Free energy of the spin-½ Ising ferromagnet in a tilted field on the diamond lattice with two types of bond at T = 3/2

The infinite diamond lattice has sites A and B in each cell (x,y,z). With a bare letter meaning cell 0, the bonds of type 1 are the translates of A–B, A–B(−1,0,0) and A–B(0,−1,0); those of type 2 are the translates of A–B(0,0,−1). Each site has Pauli matrices X, Y, Z, and H is the sum of −ZᵢZⱼ over bonds of type 1, −(1/2) ZᵢZⱼ over bonds of type 2 and −2 Xᵢ − 2 Zᵢ over sites. Bound f = −T ln tr e^(−H/T) per site.

Bounds are rounded outwards (lower ones down, upper ones up). Gaps and their scale Δ come from the printed numbers, and Δ is rounded up.

Cover the lattice with copies of a tile of N sites. The product of their Gibbs states gives Nf ≤ −T ln tr e^(−H_tile/T) + ⟨cut bonds⟩ (Gibbs–Bogoliubov).

The tile 1 = A, 2 = B has these levels.
on ↑↑, ↑↓, ↓↑, ↓↓, [−5, −2, −2, 0; −2, 1, 0, −2; −2, 0, 1, −2; 0, −2, −2, 3] gives −6.252, −0.030, 1, 5.283
With them unrounded, the trace is e^(4.168264) + e^(0.0202) + e^(−2/3) + e^(−3.522) ≈ 66.167, and the cut bonds add −1.5413, so f ≤ −3.9147.

The tile 1 = A, 2 = B, 3 = A(0,1,0), 4 = B(0,1,0), repeated by (1,0,0), (0,2,0) and (0,0,1), has these levels.
−13.223, −6.494, −6.416, −5.324, −4.690, −0.678, −0.581, −0.112, 0.522, 1.453, 2.047, 4.926, 5.234, 5.934, 7, 10.403
With them unrounded, the trace is e^(8.8153) + e^(4.33) + e^(4.28) + e^(3.55) + e^(3.13) + … ≈ 6947.9, and the cut bonds add −2.7005, so f ≤ −3.9924.

These are the bounds from the tiles found to keep the most squared coupling, with times that leave out that search.
N | bonds kept | f ≤ | time
2 | 1 of 4 | −3.9147 | 0.01 s
4 | 3 of 8 | −3.9924 | <0.01 s
6 | 6 of 12 | −4.0612 | 0.02 s
10 | 11 of 20 | −4.0718 | 2 s

Now order the sites by z, then y, then x, then letter. Give each a shield, a few earlier sites, and let h be its bonds to earlier sites plus its field. By strong subadditivity, f is at least the mean over sites of ⟨h⟩ − T[S(site and shield) − S(shield)]. Each term alone is at least −T ln λmax(R), where R is e^(−h/T) traced over the site.
A has the earlier neighbours B(−1,0,0), B(0,−1,0), B(0,0,−1), and R has eigenvalues 4.206 (×2), 5.483 (×2), 8.570 (×2), 14.76, 26.69. Its shield then grows by B(1,−1,0).
B has the earlier neighbour A, and R has eigenvalues 4.665, 11.15. Its shield then grows by B(1,−1,0), B(0,1,−1), B(1,0,−1).
So −(3/4) ln(26.69 × 11.15) gives f ≥ −4.28. The Markov entropy decomposition instead minimizes that mean over density matrices that agree wherever their images under H's symmetries overlap, with shields grown to k sites. Its gap to the best tiling's f ≤ −4.0718 is given relative to Δ = 3.08, the most that the best lower bound lets f lie below −T ln 2.
k | unknown averages | f ≥ | gap/Δ | time
1 | 81 | −4.1118 | 1.3% | 0.2 s
2 | 99 | −4.1117 | 1.3% | 0.2 s
3 | 191 | −4.1116 | 1.3% | 0.4 s
4 | 878 | −4.1116 | 1.3% | 5 s

These are some uncertified averages in the density matrices that attain those bounds, with a dash where none of them holds the sites.
average | k = 1 | k = 2 | k = 4
⟨ZZ⟩ on A, B | 0.871 | 0.871 | 0.871
⟨ZZ⟩ on A, B(0,0,−1) | 0.870 | 0.870 | 0.870
⟨X⟩ on A | 0.357 | 0.357 | 0.357
⟨Z⟩ on A | 0.932 | 0.932 | 0.932
⟨ZZ⟩ on B(−1,0,0), B(0,−1,0) | 0.872 | 0.869 | 0.869
⟨ZZ⟩ on B(−1,0,0), B(0,0,−1) | 0.872 | 0.871 | 0.869
⟨ZZ⟩ on A, B(1,−1,0) | – | 0.871 | 0.869

For comparison, the high-temperature series −T ln 2 − (77/16)T⁻¹ − 7T⁻² − (3983/384)T⁻³ is no bound. It is set beside the bounds on f here.
T | k = 3 ≥ | tiles ≤ | series
6 | −5.196 | −5.128 | −5.203
3 | −4.194 | −4.113 | −4.846
3/2 | −4.112 | −4.071 | −10.432
3/4 | −4.111 | −4.076 | −43.967
3/8 | −4.112 | −4.076 | −259.562